Raising a 2-RDM bound without knowing the answer: 6 electrons in 7 orbitals of AlC⁺ at 1.67 Å

AlC⁺, with its nuclei 1.67 Å apart along z. We keep 6 electrons in 7 localized ROHF/cc-pVTZ orbitals of the triplet, and freeze the other 12. Filled in the mean field: 1 = σ(Al–C), 2 = σ′(Al–C). Half filled: 3 = px(C), 4 = py(C). Empty: 5 = σ*′(Al–C), 6 = py(Al), 7 = σ*(Al–C).

H = Σ h_pq E_pq + ½ Σ (pq|rs)(E_pq E_rs − δ_qr E_ps), where E_pq = a_p†a_q + b_p†b_q, and a and b annihilate up and down electrons. Our bounds are for this finite model, defined by these rounded integrals, with h_pq = h_qp, (pq|rs) = (qp|rs) = (rs|pq) and all others zero. Repulsion integrals under 15 were replaced by their mean field. All energies are in millihartree.
h11 = −3281, h22 = −2299, h33 = −2790, h44 = −2790, h55 = −2397, h66 = −1798, h77 = −1853, h12 = 99, h15 = 227, h17 = 281, h25 = 463, h27 = −111, h46 = 256, h57 = −327
(11|11) = 576, (11|22) = 363, (11|33) = 527, (11|44) = 527, (11|55) = 427, (11|66) = 302, (11|77) = 382, (22|22) = 343, (22|33) = 347, (22|44) = 347, (22|55) = 352, (22|66) = 296, (22|77) = 304, (33|33) = 538, (33|44) = 486, (33|55) = 401, (33|66) = 279, (33|77) = 352, (44|44) = 538, (44|55) = 401, (44|66) = 295, (44|77) = 352, (55|55) = 401, (55|66) = 284, (55|77) = 324, (66|66) = 307, (66|77) = 281, (77|77) = 319
(12|12) = 54, (13|13) = 102, (14|14) = 102, (15|15) = 66, (16|16) = 15, (17|17) = 51, (23|23) = 22, (24|24) = 22, (25|25) = 123, (26|26) = 48, (27|27) = 25, (34|34) = 26, (35|35) = 18, (37|37) = 20, (45|45) = 18, (46|46) = 48, (47|47) = 20, (56|56) = 20, (57|57) = 52, (67|67) = 21
(11|12) = −24, (11|15) = −79, (11|17) = −90, (11|25) = −115, (11|27) = 34, (11|46) = −78, (11|57) = 97, (22|17) = −18, (22|25) = −29, (22|46) = −22, (22|57) = 21, (33|12) = −48, (33|15) = −43, (33|17) = −77, (33|25) = −118, (33|27) = 29, (33|46) = −78, (33|57) = 86, (44|12) = −48, (44|15) = −43, (44|17) = −77, (44|25) = −118, (44|27) = 29, (44|46) = −90, (44|57) = 86, (55|12) = −31, (55|17) = −53, (55|25) = −77, (55|46) = −53, (55|57) = 51, (66|12) = 21, (66|15) = −17, (66|25) = 18, (66|27) = 21, (77|15) = −47, (77|17) = −39, (77|25) = −19, (77|27) = 18, (77|46) = −21, (77|57) = 32
(12|15) = −34, (12|17) = 16, (12|25) = 62, (12|46) = 38, (12|57) = −22, (13|23) = −20, (14|16) = −19, (14|24) = −20, (14|26) = 35, (14|67) = 30, (15|17) = 28, (15|57) = −20, (16|24) = 15, (17|25) = 29, (17|46) = 35, (17|57) = −33, (25|46) = 55, (25|57) = −63, (26|56) = 21, (26|67) = 19, (46|57) = −31

We want a good lower bound on the energy E of the lowest triplet, and will compare with a trial state only at the end. The variational 2-RDM (two-electron reduced density matrix) lower bound, or bootstrap, is a semidefinite program. Its unknowns are the one- and two-body moments (expectation values), and it minimizes ⟨H⟩ under conditions that the true state meets. The moments that it finds, the minimizer, need not be those of any state. They can be taken real, and averaged over spin rotations and the changes of orbitals' signs that leave H unchanged. For an open shell, averaging over rotations makes the program smaller but the bound weaker. We start with the sum rules ⟨N⟩ = 6, ⟨E_pq N⟩ = 6⟨E_pq⟩ and ⟨S²⟩ = 2, and with ⟨O†O⟩ ≥ 0 for every O that removes two electrons (the P condition), adds two (Q) or moves one (G). At each step we try further conditions, going on to larger ones, up to a limit, if none gains much. We shortlist them by their results, and from that list keep the cheapest that gains at least half as much as the best.

For orbital 1, say, n1 = E11, m1 = 2 − n1, q1 = n1 − 1, S1 is its spin, and s1 and d1 project on single and double occupation. Numbers are computed in floating point unless they are called proved. Proved bounds are rounded outwards. Unproved energies and gains can be off by 1 in their last digit, as we round them so that they add up. Working uses the printed numbers, an expectation value given without working uses the unrounded moments, and a 0 may be a small number rounded.

Step 1. P, Q and G give −10859.399. We show a few of the moments, rounded, in units of 10⁻⁴.
moment | meaning | minimizer
n5 | electrons in σ*′(Al–C) | 3239
m2 | holes in σ′(Al–C) | 3044
q3 | excess electrons in px(C) | −1281
m2n5 | holes in σ′(Al–C) times electrons in σ*′(Al–C) | 5480
q3q4 | excess electrons in px(C) times excess electrons in py(C) | −1082
q3n5 | excess electrons in px(C) times electrons in σ*′(Al–C) | −1004
S3·S4 | spin correlation of px(C) and py(C) | 2049
S3·S5 | spin correlation of px(C) and σ*′(Al–C) | 531
S2·S4 | spin correlation of σ′(Al–C) and py(C) | 462
E52² | a pair from σ′(Al–C) to σ*′(Al–C) | −6069
E52E64 | electrons from σ′(Al–C) to σ*′(Al–C) and from py(C) to py(Al) | −2366
E64 | an electron from py(C) to py(Al) | 1686

Erdahl's T1 condition is ⟨O†O + OO†⟩ ≥ 0 for any sum O of products of three annihilators. The three-body terms cancel. T2 is like T1, but for products of a creator followed by two annihilators. The negative eigenvalues of the whole T1 matrix, over spin orbitals, add up to −6663 in those units, with most weight on products of the orbitals 235 (16%), 245 (14%), 256 (6%) and 146 (6%). Those of T2 add up to −25597, led by 2†24 (5%), 4†25 (4%), 3†25 (4%) and 2†23 (4%).

To find the numbered tests, we scan thousands of simple inequalities at the minimizer, and pick a few that it breaks, favouring short ones with a large estimated gain.

(1) Let T = S2 + S5, the spin of σ′(Al–C) and σ*′(Al–C), and R = S − T. They must couple to spin 1, so T·S = ½(S² + T² − R²) is 0 if T² = 0, and otherwise has these ranges: T² = ¾, −½ to 1; T² = 2, −1 to 2. So 4 T² − 3 T·S ≥ 0.
⟨T²⟩ = ⟨¾ s2 + ¾ s5 + 2 S2·S5⟩ = ¾(404) + ¾(789) + 2(−185) ≈ 525
⟨T·R⟩ = ⟨S1·S2 + S2·S3 + S2·S4 + S2·S6 + S2·S7 + S1·S5 + S3·S5 + S4·S5 + S5·S6 + S5·S7⟩ = −79 + 381 + 462 + (−5) + 8 + 23 + 531 + 369 + (−97) + (−42) = 1551
With T·S = T² + T·R, ⟨4 T² − 3 T·S⟩ = ⟨T² − 3 T·R⟩ = 525 − 3(1551) = −4128, which is impossible.

(2) W = S2·S5 − 3 S2·S4 vanishes unless σ′(Al–C) has an unpaired electron. If only orbital 5 has one too, W ≥ −¾, and if only 4 has, W ≥ −¾. If both have, W is −½ in the quartet and ½ ± ½√13 in the doublets. So, rounding down, W ≥ −(11/8) s2.
⟨(11/8) s2 + S2·S5 − 3 S2·S4⟩ = (11/8)(404) + (−185) − 3(462) = −1015.5, which is impossible.

T2′ extends T2 by letting each of its two squares add its own single annihilators, on any of the same orbitals, to O. Braces limit O to some orbitals. Three sets in braces give the orbitals for each of O's three factors. Doublet or quartet limits O to that spin. We can ask that a few orbitals have a positive reduced density matrix, with only the electron numbers and spins that the other orbitals can complete. Its higher moments are new unknowns, shared with any other condition on those orbitals.
A condition's cost is its number of Lagrange multipliers: one for an equation or inequality, and r(r + 1)/2 for each spin block with r rows, which makes 3724 for P, Q and G. Its least eigenvalue is that of its matrix at the current minimizer, in the moments' units, with a row for each distinct product of operators. Its gain is the rise in the bound when we add it and solve again. A density matrix has a row for each allowed state. Higher moments are chosen to make the least eigenvalue as large as possible, even where kept conditions share them.
To search for good orbitals for a type of condition, we estimate the gains of many choices, solve with up to three of the most promising, and list the best. Other candidates may just take the orbitals of a numbered test. In all we solve with 17 conditions, and list 7.
condition | cost | least eigenvalue | gain
(2) alone | 1 | – | 0.265
(1) for every choice of orbitals | 21 | – | 1.933
density matrix of {1,2,3} | 104 | −45 | 2.202
T2′ on {3,4,6}†{2}{5} | 142 | −470 | 1.538
T1 on {2,3,4,5} | 220 | −494 | 1.675
doublet T1 on {1,2}{3,5,6}{4,5,6} | 406 | −546 | 3.555
T2 on {1,2,3,5}†{1,3}{3,5} | 484 | −447 | 1.432
We keep (1) for every choice of orbitals, and the bound rises to −10857.466.

Step 2. From here on we mostly pick moments that have changed a lot, or that a test below depends on.
moment | meaning | last minimizer | minimizer
m1 | holes in σ(Al–C) | 517 | 516
q4 | excess electrons in py(C) | 617 | −152
s4 | py(C) singly occupied | 8746 | 9472
S2·S3 | spin correlation of σ′(Al–C) and px(C) | 381 | −81
E51 | an electron from σ(Al–C) to σ*′(Al–C) | −845 | −859

The negative eigenvalues of T1 add up to −5237, led by 244 (10%), 126 (7%), 245 (5%) and 146 (5%). Those of T2 add up to −20292, led by 5†44 (3%), 6†26 (3%), 6†36 (3%) and 6†46 (2%).

(3) An orbital that is empty or doubly occupied acts as a spin ½ (Anderson's pseudospin), which adding a pair flips. W = ¼[(n4 − 1)(n5 − 1) + (E45² + E54²)] is a product of the pseudospins of py(C) and σ*′(Al–C). It is ¼ or −¾ if neither is singly occupied, and otherwise 0. So W ≤ ¼(1 − s4).
⟨¼(1 − s4) − W⟩ = ⟨¼ + ¼ q4 − ¼ s4 − ¼ q4n5 − ½ E54²⟩ = 2500 + ¼(−152) − ¼(9472) − ¼(743) − ½(185) ≈ −184, which is impossible.

(4) The spin of px(C) can couple to σ(Al–C) only while that holds one electron, and S1·S3 is −¾ in a singlet and ¼ in a triplet. So S1·S3 ≤ ¼ s1.
⟨¼ s1 − S1·S3⟩ = ¼(167) − 97 ≈ −55, which is impossible.

We solve with 16 conditions, and list 8.
condition | cost | least eigenvalue | gain
density matrix of {1,3} | 15 | −28 | 0.310
(3) for every choice of orbitals | 42 | – | 0.189
T2′ on {1,2}†{1,2}{3,4} | 336 | −202 | 2.056
doublet T1 on {2,6}{1,2,5}{1,2,4,5} | 351 | −119 | 1.767
doublet T1 on {1,2}{3,5,6}{4,5,6} | 406 | −115 | 1.667
T2 on {1,2}†{1,2,5}{3,4,6} | 837 | −250 | 2.627
density matrix of {1,2,4,6} | 878 | −7.2 | 4.538
T1 on {1,2}{2,4,5,6}{1,2,3,5,6} | 1171 | −158 | 3.551
We keep T2 on {1,2}†{1,2,5}{3,4,6}, and the bound rises to −10854.839.

Step 3.
moment | meaning | last minimizer | minimizer
n6 | electrons in py(Al) | 699 | 674
q4 | excess electrons in py(C) | −152 | −252
S2·S3 | spin correlation of σ′(Al–C) and px(C) | −81 | −7
S2·S4 | spin correlation of σ′(Al–C) and py(C) | 189 | 35
E61E74 | electrons from σ(Al–C) to py(Al) and from py(C) to σ*(Al–C) | 511 | 636

The negative eigenvalues of T1 add up to −4400, led by 244 (12%), 245 (9%), 335 (8%) and 146 (7%). Those of T2 add up to −17348, led by 5†44 (4%), 6†26 (3%), 6†36 (3%) and 4†25 (3%).

(5) An odd number of electrons in σ*′(Al–C) and py(Al) leaves a net spin. With Y = 2 q4 − n5 + n6 + 1 and T = S5 + S6, Y + 2Tz is odd, so its square is at least 1, and averaging over rotations gives 3Y² + 4T² ≥ 3.
⟨Y²⟩ = ⟨5 + 4 q4 − n5 + 3 n6 − 4 s4 + 2 d5 + 2 d6 − 4 q4n5 + 4 q4n6 − 2 n5n6⟩ = 50000 + 4(−252) − 3123 + 3(674) − 4(9457) + 2(1124) + 2(114) − 4(624) + 4(−318) − 2(550) = 7671
⟨T²⟩ = ⟨¾ s5 + ¾ s6 + 2 S5·S6⟩ = ¾(876) + ¾(445) + 2(−103) ≈ 785
⟨3Y² + 4T² − 3⟩ = 3(7671) + 4(785) − 30000 = −3847, which is impossible.

We solve with 16 conditions, and list 7.
condition | cost | least eigenvalue | gain
(5) alone | 1 | – | 0.051
(5) for every choice of orbitals | 210 | – | 0.051
T2 on {3,4,6} | 423 | −140 | 0.307
T1 on {2,6}{1,4,5,6}{1,4,5,6} | 451 | −344 | 1.952
T1 on {1,2,4,5,6} | 875 | −362 | 3.081
density matrix of {1,2,5,7} | 878 | −2.9 | 3.766
doublet T1 on {1,2,6}{2,4,5,6}{2,4,5,6,7} | 1485 | −353 | 3.599
We keep T1 on {2,6}{1,4,5,6}{1,4,5,6}, and the bound rises to −10852.887.

Step 4.
moment | meaning | last minimizer | minimizer
q4n5 | excess electrons in py(C) times electrons in σ*′(Al–C) | 624 | −11
S3·S5 | spin correlation of px(C) and σ*′(Al–C) | 144 | 322
S3·S6 | spin correlation of px(C) and py(Al) | −267 | −158
S4·S5 | spin correlation of py(C) and σ*′(Al–C) | 304 | 65
E52² | a pair from σ′(Al–C) to σ*′(Al–C) | −5861 | −5898

The negative eigenvalues of T1 add up to −2356, led by 235 (13%), 136 (7%), 126 (7%) and 147 (5%). Those of T2 add up to −10870, led by 6†26 (4%), 5†35 (4%), 6†46 (3%) and 6†56 (3%).

(6) While px(C) holds one electron, the other orbitals have spin ½ or 3/2, to make 1 in all. Then S3·S = ½(S² + S3² − (S − S3)²) is 1 or −½. So S3·S ≤ s3.
⟨S3·S⟩ = ⟨¾ s3 + S1·S3 + S2·S3 + S3·S4 + S3·S5 + S3·S6 + S3·S7⟩ = ¾(9515) + 26 + (−18) + 2315 + 322 + (−158) + 49 ≈ 9672
⟨s3 − S3·S⟩ = 9515 − 9672 = −157, which is impossible.

(7) The spin of px(C) can couple to σ*′(Al–C) only while that holds one electron. So S3·S5 ≤ ¼ s5.
⟨¼ s5 − S3·S5⟩ = ¼(666) − 322 = −155.5, which is impossible.

We solve with 15 conditions, and list 8.
condition | cost | least eigenvalue | gain
(6) alone | 1 | – | 0.042
(7) for every choice of orbitals | 42 | – | 0.086
density matrix of {1,2,5} | 104 | −3.2 | 0.361
T2′ on {4,6,7}†{3}{4,6,7} | 396 | −69 | 0.209
doublet T1 on {1,2}{1,5,7}{3,4,6} | 561 | −143 | 0.843
T1 on {1,2,4,5,6} | 875 | −83 | 1.129
density matrix of {1,2,5,7} | 878 | −2.4 | 3.690
T1 on {2,4,6}{1,2,4,5,6}{1,4,5,6,7} | 1960 | −108 | 2.190
We keep the density matrix of {1,2,5,7}, and the bound rises to −10849.197.

Step 5.
moment | meaning | last minimizer | minimizer
q3 | excess electrons in px(C) | −421 | −199
s3 | px(C) singly occupied | 9515 | 9773
S3·S4 | spin correlation of px(C) and py(C) | 2315 | 2382
E21 | an electron from σ(Al–C) to σ′(Al–C) | 264 | 287
E52² | a pair from σ′(Al–C) to σ*′(Al–C) | −5898 | −6125

The negative eigenvalues of T1 add up to −1839, led by 235 (24%), 126 (10%), 245 (7%) and 147 (4%). Those of T2 add up to −7309, led by 5†35 (8%), 3†25 (6%), 6†26 (4%) and 6†56 (4%).

(8) Let T = S3 + S4 + S6, the spin of px(C), py(C) and py(Al), and R = S − T. They must couple to spin 1, so T·S = ½(S² + T² − R²) is 0 if T² = 0, and otherwise has these ranges: T² = ¾, −½ to 1; T² = 2, −1 to 2; T² = 15/4, −3/2 to 5/2. So 2 + 4 T² − 5 T·S ≥ 0.
⟨T²⟩ = ⟨¾ s3 + ¾ s4 + ¾ s6 + 2 S3·S4 + 2 S3·S6 + 2 S4·S6⟩ = ¾(9773) + ¾(9604) + ¾(421) + 2(2382) + 2(−140) + 2(−177) = 18978.5
⟨T·R⟩ = ⟨S1·S3 + S2·S3 + S3·S5 + S3·S7 + S1·S4 + S2·S4 + S4·S5 + S4·S7 + S1·S6 + S2·S6 + S5·S6 + S6·S7⟩ = 38 + (−82) + 317 + 31 + 11 + 22 + 79 + 14 + 2 + 4 + (−66) + 5 = 375
With T·S = T² + T·R, ⟨2 + 4 T² − 5 T·S⟩ = ⟨2 − T² − 5 T·R⟩ = 20000 − 18978.5 − 5(375) = −853.5, which is impossible.

We solve with 9 conditions, and list 6.
condition | cost | least eigenvalue | gain
(8) alone | 1 | – | 0.759
(8) for every choice of orbitals | 35 | – | 0.759
density matrix of {2,4,5,6} | 878 | −2.9 | 1.471
T1 on {2,4,6}{1,2,4,5,6}{1,4,5,6,7} | 1960 | −97 | 2.032
doublet T1 on {1,2,4,5}{1,2,4,5}{2,3,4,5,6,7} | 2346 | −209 | 1.809
T2 on {2,4,5,6} | 2380 | −103 | 0.411
We keep the density matrix of {2,4,5,6}, and the bound rises to −10847.726.

Step 6.
moment | meaning | last minimizer | minimizer
n5 | electrons in σ*′(Al–C) | 2880 | 2794
S3·S5 | spin correlation of px(C) and σ*′(Al–C) | 317 | 357
S4·S5 | spin correlation of py(C) and σ*′(Al–C) | 79 | −8
S4·S6 | spin correlation of py(C) and py(Al) | −177 | −73
E52² | a pair from σ′(Al–C) to σ*′(Al–C) | −6125 | −6217

The negative eigenvalues of T1 add up to −1711, led by 235 (34%), 126 (8%), 146 (4%) and 125 (4%). Those of T2 add up to −5706, led by 5†35 (14%), 3†25 (9%), 5†16 (3%) and 5†45 (2%).

(9) W = S2·S5 − S3·S5 vanishes unless σ*′(Al–C) has an unpaired electron. If only orbital 2 has one too, W ≥ −¾, and if only 3 has, W ≥ −¼. If both have, W is 0 in the quartet and ±½√3 in the doublets. So, rounding down, W ≥ −⅞ s5.
⟨⅞ s5 + S2·S5 − S3·S5⟩ = ⅞(355) + (−188) − 357 ≈ −234, which is impossible.

We solve with 9 conditions, and list 5.
condition | cost | least eigenvalue | gain
(9) alone | 1 | – | 0.192
T2′ on {3}†{1,2,7}{1,5,7} | 321 | −256 | 0.440
T1 on {1,5}{1,2,7}{3,4,6} | 681 | −288 | 1.202
T1 on {2,4,6}{1,2,4,5,6}{1,4,5,6,7} | 1960 | −70 | 1.619
doublet T1 on {1,2,4}{2,3,4,6}{2,3,4,5,6,7} | 2775 | −290 | 1.468
We keep T1 on {1,5}{1,2,7}{3,4,6}, and the bound rises to −10846.524.

We stop here, at our limit of six steps.

How much is still missing? The bound has risen by 12.875, while the sum of T2's negative eigenvalues, in units of 10⁻³, has gone from −2560 to −291. But that sum can't see what T2 itself misses, so a small one doesn't mean a small gap. To know, we need an upper bound.
A configuration lists the number of electrons in each orbital. The upper bound comes from a trial state, here the lowest triplet eigenvector, at −10838.918. Its main configurations, with their weights rounded down, are 2211000 83.5%, 2011200 10.6%, 2110110 1.4%, 2210010 1.1%, 2111100 0.66%, 1211100 0.33%. So the gap was 20.481 and is now 7.606, with 63% of it closed.

These six additions cost 3746. Leaving out each addition in turn would lose 0.002, 0.703, 0.211, 4.121, 1.226 and 1.202. For comparison, P, Q and G would leave 10.233 with all of T1 at a cost of 6958, or 1.925 with all of T2′ at a cost of 74781.

For the member of the multiplet with Sz = S, which S₊ annihilates, instead of the average over rotations, P, Q and G alone would cost 10675 and leave an energy gap of 7.661.

For the conditions that we kept, the Lagrange multipliers write H as a constant plus terms with nonnegative expectation values (a sum-of-squares certificate, too long to print). Rounding them and the trial state, checking in exact arithmetic and rounding the result outwards proves −10846.525 ≤ E ≤ −10838.917.
Evaluating the certificate in the trial state shows where the remaining gap is, rounded so as to add up: 0.521 in P, 0.490 in Q, 3.386 in G, 0.056 in (1) for every choice of orbitals, 0.624 in T2 on {1,2}†{1,2,5}{3,4,6}, 0.486 in T1 on {2,6}{1,4,5,6}{1,4,5,6}, 0.720 in the density matrix of {1,2,5,7}, 0.556 in the density matrix of {2,4,5,6} and 0.767 in T1 on {1,5}{1,2,7}{3,4,6}.